Random isotopes in a harmonic chain of fused hexagons: the zero-point energy

Atoms of mass 1 on the infinite chain of fused hexagons (two legs ABAB…, with rungs between the A sites) have one displacement x each. An A site (1/2 of all) has 2 leg bonds and 1 rung bond, and a B site has 2 leg bonds. A bond costs ½K(x_i − x_j)², with K = 1 (leg) and 1 (rung), and each site has a tether x². Independently, with probability 1/5, each B atom has its mass multiplied by 4.
Bound the quantum ground-state energy per atom, e, with ħ = 1.

Bounds and ranges, including those in percent, are rounded outwards (lower ends down, upper ends up). Gaps and other percentages come from the printed bounds.

Let ξ = 1 or 1/4 be the factor on a B atom's inverse mass, so that ξ_k = ⟨ξᵏ⟩ = 0.85, 13/16, 0.803125, 205/256. With D the force-constant matrix in mass-weighted coordinates, e = ½ tr √D per atom. This is 1.041881 to 1.041882 if every ξ = 1, and 0.796792 to 0.796793 if every ξ = 1/4. It is jointly concave in the ξ's and, as a trace norm, jointly convex in their square roots. By Jensen's inequality, the uniform crystal with ξ = 0.85 gives e ≤ 1.0035, and that with ξ = 0.81 = ⟨√ξ⟩² gives e ≥ 0.9926. With Φ the force constants, D has the spectrum of D′ = √Φ M⁻¹ √Φ, which is linear in the ξ's. Raising one ξ lowers D′^(−1/2), and with it the slope of e in any other, so e is also concave in the probability. Two pure domains thus give e ≥ 4/5 × 1.041881 + 1/5 × 0.796792 ≥ 0.9928.

At most μ₀ = 1 mode per atom can have ω > 0. The moments μ_k = tr Dᵏ per atom are sums over closed walks on the atoms. Staying has the weight 5/m on A and 4/m on B, and stepping along a bond −K/m. Using one B atom j times brings a factor ξ_j:
μ₁ = 5/2 + 2ξ₁ = 4.2
μ₂ = 13 + 2ξ₁ + 8ξ₂ = 21.2
μ₃ = 70 + 15ξ₁ + 12ξ₂ + 32ξ₃ = 118.2
μ₄ = 388 + 104ξ₁ + 84ξ₂ + 2ξ₁² + 64ξ₃ + 128ξ₄ = 699.995

Now 2e sums ω over the modes, and μ_k sums ω²ᵏ. By Hölder's inequality, e ≤ ½√(μ₀μ₁) ≤ 1.0247 and e ≥ ½√(μ₁³/μ₂) ≥ 0.9347. Polynomials that are nonnegative for ω ≥ 0 and have no odd power beyond ω, summed over the modes, do better:
(ω − 1.5)²(ω − 2.5)²(ω² + 8ω + 19.75) = ω⁶ − 20.75ω⁴ + 238.1875ω² − 480ω + 277.734375 ≥ 0, so 960e ≤ 277.734375μ₀ + 238.1875μ₁ − 20.75μ₂ + μ₃, or e ≤ 0.9963.
ω(ω − 2)²(ω − 2.5)²(404ω³ + 3636ω² + 11821ω + 14580) = 404ω⁸ − 8682ω⁶ + 72845.25ω⁴ − 360575ω² + 364500ω ≥ 0, so 729000e ≥ 360575μ₁ − 72845.25μ₂ + 8682μ₃ − 404μ₄, or e ≥ 0.9787.

Such polynomials with n double roots need the moments up to μ_2n, and the best roots are Gauss nodes. The moments are exact, from an expansion in the fluctuations of ξ with the listed number of terms.
n | μ_2n/μ_(2n−1) | terms | e ≥ | e ≤ | gap/upper bound | seconds from n − 1 to n
2 | 5.92 | 88 | 0.9818 | 0.9963 | 1.5% | 0.003
3 | 6.32 | 224 | 0.9891 | 0.9934 | 0.43% | 0.003
4 | 6.52 | 510 | 0.99208 | 0.99293 | 0.086% | 0.003
5 | 6.65 | 1057 | 0.992762 | 0.992873 | 0.011% | 0.006
6 | 6.73 | 2133 | 0.992854 | 0.992869 | 0.0015% | 0.008
7 | 6.80 | 4141 | 0.992865 | 0.992868 | 0.00030% | 0.01
In all, 0.992865 ≤ e ≤ 0.992868.

The random mixture lies 0.00008% to 0.00049% above two pure domains, so zero-point motion strictly favours demixing. At other probabilities, with n = 15:
probability | μ₁ | μ₂ | e ≥ | e ≤ | excess over domains
0.1 | 4.35 | 22.1 | 1.017374 | 1.017375 | 0.00008% to 0.00029%
0.25 | 4.125 | 20.75 | 0.980614 | 0.980615 | 0.0004% to 0.0007%
0.5 | 3.75 | 18.5 | 0.919343 | 0.919344 | 0.0005% to 0.0009%
0.75 | 3.375 | 16.25 | 0.858069 | 0.858070 | 0.0004% to 0.0007%
0.9 | 3.15 | 14.9 | 0.821304 | 0.821305 | 0.0002% to 0.0005%